Bound states of a network with eleven attractive vertices and one lead

The wires are AB, BC, CD, CE, CF, DG, FH, FL, GI, GJ, HK, KL of length 1. A half-infinite lead starts at A. A continuous ψ has the energy ∫ψ′² + Σαψ(vertex)², with α = −2 at A, B, C, D, E, G, H, I, J, K and L; α = 0 at F. Count the levels λ = −κ² below the continuum, and bound them.

Bounds on λ and κ are rounded outwards (lower ones down, upper ones up), and for the supersolution κ coth κℓ is rounded down and κ/sinh κℓ up. Percentages and factors come from the printed bounds, and are rounded up.

For given vertex values, named after the vertices, the least energy is approached with ψ linear on the wires and nearly constant on the leads:

−A² + 2C² − E² + 3F² + G² − I² − J² − 2AB − 2BC − 2CD − 2CE − 2CF − 2DG − 2FH − 2FL − 2GI − 2GJ − 2HK − 2KL
= −(A + B)² + (B − C)² − (E + C)² − (I + G)² − (J + G)² + 3(G − D/3)² − (1/3)(D + 3C)² + 5(C − F/5)² + (14/5)(F − 5H/14 − 5L/14)² − (5/14)(H + 14K/5 + L)² + (14/5)K².

With six negative squares, there are exactly six negative levels. Only eleven squares appear, so there is also a bounded solution at exactly zero energy.

Cutting every wire at its midpoint lowers all levels, and forcing ψ = 0 at a vertex's neighbours raises the lowest. Either way, each attractive vertex is left at the centre of a star, whose κ solves one equation.

vertex | cut star | pinned star
A | κ[1 + tanh(κ/2)] = 2, κ ≤ 1.279 | κ[1 + coth(κ)] = 2, κ ≥ 0.796
B, D, H, K, L | κ[2 tanh(κ/2)] = 2, κ ≤ 1.544 | unbound: Σ1/ℓ = 2 ≥ 2
C | κ[4 tanh(κ/2)] = 2, κ ≤ 1.044 | unbound: Σ1/ℓ = 4 ≥ 2
E, I, J | κ[tanh(κ/2)] = 2, κ ≤ 2.4 | κ[coth(κ)] = 2, κ ≥ 1.91
G | κ[3 tanh(κ/2)] = 2, κ ≤ 1.223 | unbound: Σ1/ℓ = 3 ≥ 2

So −5.76 ≤ λ₁ ≤ −3.64.

For given vertex values, the least energy plus κ²∫ψ² is a quadratic form. Its matrix Q has the diagonal α + κ×(leads) + Σκ coth κℓ and the off-diagonals −κ/sinh κℓ. At κ = 2.07, (κ coth κℓ, κ/sinh κℓ) is (2.136, 0.531) for ℓ = 1. Rounded down and applied to (1, 1, 1, 4, 4, 1, 13, 1, 51, 51, 1, 1), Q gives

A: 2.206×1 − 0.531×1 = 1.675
B: 2.272×1 − 0.531×(1 + 1) = 1.21
C: 6.544×1 − 0.531×(1 + 4 + 4 + 1) = 1.234
D: 2.272×4 − 0.531×(1 + 13) = 1.654
E: 0.136×4 − 0.531×1 = 0.013
F: 6.408×1 − 0.531×(1 + 1 + 1) = 4.815
G: 4.408×13 − 0.531×(4 + 51 + 51) = 1.018
H: 2.272×1 − 0.531×(1 + 1) = 1.21
I: 0.136×51 − 0.531×13 = 0.033
J: 0.136×51 − 0.531×13 = 0.033
K: 2.272×1 − 0.531×(1 + 1) = 1.21
L: 2.272×1 − 0.531×(1 + 1) = 1.21

Such a positive vector with no negative row (a supersolution) makes Q positive semidefinite, so λ₁ ≥ −4.2849. In general Q has one negative pivot for each level below −κ². Take the pivots from A to L.

At κ = 2.066 they are 2.20, 2.14, 6.40, 2.22, 0.088, 6.33, 4.27, 2.22, 0.067, 0.0017, 2.14, 2.08, and at 2.065 the negative one is J's −0.00052, so −4.2684 ≤ λ₁ ≤ −4.2642.
At κ = 1.976 they are 2.03, 1.95, 6.05, 2.06, 0.00060, 1.47, 2.63, 1.81, −0.071, 0.147, 1.94, 1.71, and at 1.975 the negative ones are E's −0.00037 and I's −0.021, so −3.9046 ≤ λ₂ ≤ −3.9006.
At κ = 1.916 they are 1.92, 1.83, 5.82, 1.94, −0.058, 6.00, 3.84, 1.95, −0.086, 0.0017, 1.83, 1.75, and at 1.915 the negative ones are E's −0.059, I's −0.087 and J's −1.4×10⁻⁵, so −3.6711 ≤ λ₃ ≤ −3.6672.
At κ = 1.401 they are 0.983, 0.615, 3.45, 1.01, −0.599, 4.62, 2.23, 1.05, −0.660, −0.571, 0.648, 0.0047, and at 1.4 the negative ones are E's −0.60, I's −0.66, J's −0.57 and L's −0.0028, so −1.9629 ≤ λ₄ ≤ −1.9600.
At κ = 1.26 they are 0.740, 0.145, −0.247, 3.41, 0.171, 2.34, −0.794, 1.10, −0.035, 6.67, −0.259, 8.83, and at 1.259 the negative ones are C's −0.37, G's −12, I's −0.51, J's −0.51 and L's −0.049, so −1.5876 ≤ λ₅ ≤ −1.5850.
At κ = 0.823 they are 0.039, −20.0, 2.90, 0.156, −1.55, 3.26, −2.06, 0.210, −0.438, −0.165, 0.200, 0.748, and at 0.822 the negative ones are B's −21, E's −1.6, G's −2.1, I's −0.44, J's −0.18 and K's −0.16, so −0.6774 ≤ λ₆ ≤ −0.6756.

Against those upper bounds, κ² of the deepest cut stars overstates the binding energies by at most 36%, 48%, 58%, 22%, 51% and a factor of 3.6, and the supersolution, with κ set just above the numerical ground state's, overstates the first by at most 0.49%.